Effective mass along ∇x from the ground state's density, in a body-centred tetragonal lattice with space group I4/mmm

In the infinite continuum, H = −∇² + (∇²√ρ)/√ρ has ground state √ρ, where

ρ = 1 − 0.4 C₁
C₁ = cos 2x cos y cos z + cos x cos 2y cos z

The coordinates are the phases of the reciprocal basis vectors, in which ∇² = ∂x² + ∂y² + 0.75∂z². For small k along ∇x the lowest band is φ|k|². Bound φ = m/m*, which is also a mean-field condensate's superfluid fraction at this density.

Bounds are rounded outwards (lower ones down, upper ones up). Percentages come from the printed numbers.

For periodic u, the state √ρ exp(iκ(x + u)) has energy κ²J, where J = ⟨ρ|∇(x + u)|²⟩ is a mean over the cell. The best u is exact to order κ², so φ = min J. Term by term, 0.2 ≤ ρ ≤ 1.8, so φ ≥ 0.2. By Cauchy–Schwarz, any conserved current also gives a lower bound. A uniform one gives φ ≥ 1/⟨1/ρ⟩ ≥ 0.95, and straight streamlines (Leggett) the mean of each line's harmonic mean, φ ≥ 0.95. At fixed x, ρ averages to 1, so no u(x) improves on φ ≤ 1.

Any u has a residual r = ∇·ρ∇(x + u), and correcting it would lower J by exactly ⟨r (−∇·ρ∇)⁻¹ r⟩. Replacing ρ there by its extremes puts the minimum between J − R/0.2 and J − R/1.8, where R = ⟨r (−∇²)⁻¹ r⟩. These 18 waves are needed, with −∇²f = tf:

wave | t | mean square
f₁ = sin 2x cos y cos z | 5.75 | 1/8
f₂ = sin x cos 2y cos z | 5.75 | 1/8
f₃ = sin x cos y | 2 | 1/4
f₄ = sin 2x | 4 | 1/2
f₅ = sin x cos y cos 2z | 5 | 1/8
f₆ = sin 2x cos 2z | 7 | 1/4
f₇ = sin 3x cos y | 10 | 1/4
f₈ = sin x cos 3y | 10 | 1/4
f₉ = sin 3x cos y cos 2z | 13 | 1/8
f₁₀ = sin x cos 3y cos 2z | 13 | 1/8
f₁₁ = sin 4x | 16 | 1/2
f₁₂ = sin 3x cos 3y | 18 | 1/4
f₁₃ = sin 4x cos 2z | 19 | 1/4
f₁₄ = sin 4x cos 2y | 20 | 1/4
f₁₅ = sin 2x cos 4y | 20 | 1/4
f₁₆ = sin 3x cos 3y cos 2z | 21 | 1/8
f₁₇ = sin 4x cos 2y cos 2z | 23 | 1/8
f₁₈ = sin 2x cos 4y cos 2z | 23 | 1/8

∇x·∇C₁ = −2 f₁ − f₂. So u = 0 has r = 0.8 f₁ + 0.4 f₂ and R = 0.8²×(1/8)/5.75 + 0.4²×(1/8)/5.75 ≈ 0.017391, giving 0.913 ≤ φ ≤ 0.991, which gains nothing from below. Next vary u in f₁ and f₂.

−∇·(C₁∇f₁) = (1/8) f₃ + (5/16) f₅ + (5/8) f₇ + (5/8) f₈ + (13/16) f₉ + (13/16) f₁₀ + f₁₁ + (9/8) f₁₂ + (19/16) f₁₃ + (5/4) f₁₄ + (21/16) f₁₆ + (23/16) f₁₇
−∇·(C₁∇f₂) = −(1/8) f₃ + (1/4) f₄ − (5/16) f₅ + (7/16) f₆ + (5/8) f₇ − (5/8) f₈ + (13/16) f₉ − (13/16) f₁₀ + (9/8) f₁₂ + (5/4) f₁₅ + (21/16) f₁₆ + (23/16) f₁₈

With coefficients c₁ and c₂, J = 1 − 0.2 c₁ − 0.1 c₂ + 0.71875 c₁² + 0.71875 c₂². Near its minimum, u = 0.14 f₁ + 0.07 f₂ has J ≈ 0.98261 and
r = −0.005 f₁ − 0.0025 f₂ + 0.0035 f₃ + 0.007 f₄ + 0.00875 f₅ + 0.01225 f₆ + 0.0525 f₇ + 0.0175 f₈ + 0.06825 f₉ + 0.02275 f₁₀ + 0.056 f₁₁ + 0.0945 f₁₂ + 0.0665 f₁₃ + 0.07 f₁₄ + 0.035 f₁₅ + 0.11025 f₁₆ + 0.0805 f₁₇ + 0.04025 f₁₈.
Then R ≈ 0.000615 (its largest parts being 20% from f₁₂, 16% from f₁₁ and 12% from f₁₆), so 0.9795 ≤ φ ≤ 0.9823. The best u has the symmetry of ∇x·∇ρ, and all such waves up to a cutoff give:

symmetrized waves in u | J ≤ | φ ≥ | φ ≤ | width/(1 − φ) | time
6 with t ≤ 5.75 | 0.9826 | 0.9796 | 0.9823 | 15% | 7 ms
15 with t ≤ 11.75 | 0.9826 | 0.9798 | 0.9823 | 14% | 3 ms
33 with t ≤ 20 | 0.98209 | 0.98131 | 0.98201 | 3.9% | 3 ms
73 with t ≤ 36 | 0.981925 | 0.981816 | 0.981913 | 0.54% | 9 ms
162 with t ≤ 62 | 0.9818975 | 0.9818883 | 0.9818965 | 0.045% | 7 ms
358 with t ≤ 107 | 0.98189481 | 0.98189403 | 0.98189472 | 0.0038% | 8 ms
538 with t ≤ 143 | 0.98189461 | 0.98189442 | 0.98189459 | 0.00094% | 16 ms

So 1.01843926 ≤ m*/m ≤ 1.01843944. Second order in ρ − 1 gives 1 − 0.017391, which is provably too high, by about 3.9% of 1 − φ. Along ∇z, φ lies in [0.9946, 0.9947], so that direction is lighter.

Changing the modulation gives:

ρ | second order | certified φ
1 − 0.2 C₁ | 0.9957 | [0.9956, 0.9957]